Rydberg blockade on a 23-site patch of the maple-leaf lattice, at detuning Δ = 1

23 atoms sit on a triangular grid of spacing 1 (dots are empty):
 .   1   2   3   .   .
   4   5   6   7   .   .
 8   9   .  10  11  12
  13  14  15  16  17  18
 .  19  20  21   .   .
   .   .  22  23   .   .
A radius of 1.9 blockades 79 pairs. No such pair may be doubly excited. In units of half the Rabi frequency, H = −Σ σˣᵢ − Δk on the allowed configurations, where k counts excited atoms and Δ = 1. Bound the lowest energy E₀.

Bounds, including those on Hψ/ψ, ⟨k⟩ and the cliques' levels, are rounded outwards (lower ones down, upper ones up). Widths come from the printed bounds.

Keeping the blockade only inside the cliques {1,2,4,5}, {3,6,7,10}, {8,9,13,14}, {11,12,17,18}, {15,19,22}, {16,20,21,23} enlarges the space, which can only lower the energy. Each clique is then a superatom whose drive grows as √size, with lowest level −(1 + √(1 + 4×4))/2 > −2.562 and −(1 + √(1 + 4×3))/2 > −2.303, so E₀ ≥ −5×2.562 − 2.303 = −15.113.

Off-diagonal elements are ≤ 0, so E₀ ≥ min Hψ/ψ for any ψ > 0 (Barta). The N(k) configurations with k excitations leave at most F(k) atoms free to be excited. Take ψ = 0.66ᵏ. Then Hψ/ψ (last column) is lowest for an excited set that leaves the most free:
k | N | such a set | its free atoms | F | −k/0.66 − k − 0.66F ≥
0 | 1 | {} | {1…23} | 23 | −15.18
1 | 23 | {18} | {1…10,13,14,15,16,19…23} | 19 | −15.06
2 | 174 | {1,3} | {8,11…23} | 14 | −14.28
3 | 530 | {1,3,8} | {11,12,15…23} | 11 | −14.81
4 | 644 | {1,3,8,18} | {15,16,19…23} | 7 | −14.69
5 | 271 | {1,3,8,19,23} | {11,12,17,18} | 4 | −15.22
6 | 32 | {1,3,8,11,19,21} | {} | 0 | −15.1
So this ψ gives E₀ ≥ −15.22. From above, ψ = 0.65ᵏ weights the rows by N×0.4225ᵏ ≈ 1, 9.72, 31.1, 40.0, 20.5, 3.65, 0.182. The unrounded weights give ⟨k⟩ ≥ 2.763, so E₀ ≤ −(1 + 2/0.65)⟨k⟩ ≤ −11.26.

Now let ψ be any function of k. Barta gives E₀ ≥ −14.82 if every ratio r(k) = ψ(k+1)/ψ(k) has F(k)r(k) ≤ 14.82 − k − k/r(k−1). Rounding each down:
  r(0) = 14.82/23 → 0.644
  r(1) = (14.82 − 1 − 1/0.644)/19 → 0.645
  r(2) = (14.82 − 2 − 2/0.645)/14 → 0.694
  r(3) = (14.82 − 3 − 3/0.694)/11 → 0.681
  r(4) = (14.82 − 4 − 4/0.681)/7 → 0.706
  r(5) = (14.82 − 5 − 5/0.706)/4 → 0.684
and finally 14.82 − 6 − 6/0.684 ≈ 0.048 ≥ 0. This is a tridiagonal eigenproblem with squared off-diagonals (k+1)F(k) = 23, 38, 42, 44, 35, 24. Rayleigh's upper bound replaces F(k) by its mean (k+1)N(k+1)/N(k), giving 23, 2²×174/23 ≈ 30.3, 3²×530/174 ≈ 27.4, 4²×644/530 ≈ 19.4, 5²×271/644 ≈ 10.5, 6²×32/271 ≈ 4.25.

Barta's and Rayleigh's bounds, each optimized separately, with parameters counted after symmetry and widths relative to the 5.9801 that driving provably gains below −6:
  ψ(k), from the two tridiagonal eigenvalues (6 parameters): [−14.8127, −11.3532], 58%
  a factor per excited atom (23 parameters, 0.2 s): [−14.8637, −11.8789], 50%
  × a function of k (28 parameters, 0.1 s): [−13.5968, −11.8997], 28%
  × a factor per free atom (50 parameters, 0.7 s): [−12.4244, −11.9688], 7.6%
  eigenvector (all 1675 configurations): [−11.9802, −11.9801]

Elsewhere ψ(k) gives [−4.74, −4.27] at Δ = −4, [−11.43, −8.97] at Δ = 0, [−18.96, −14.79] at Δ = 2 and [−121.19, −120.21] at Δ = 20. For large Δ the ends approach −6Δ − 24/Δ and −6Δ − 4.25/Δ.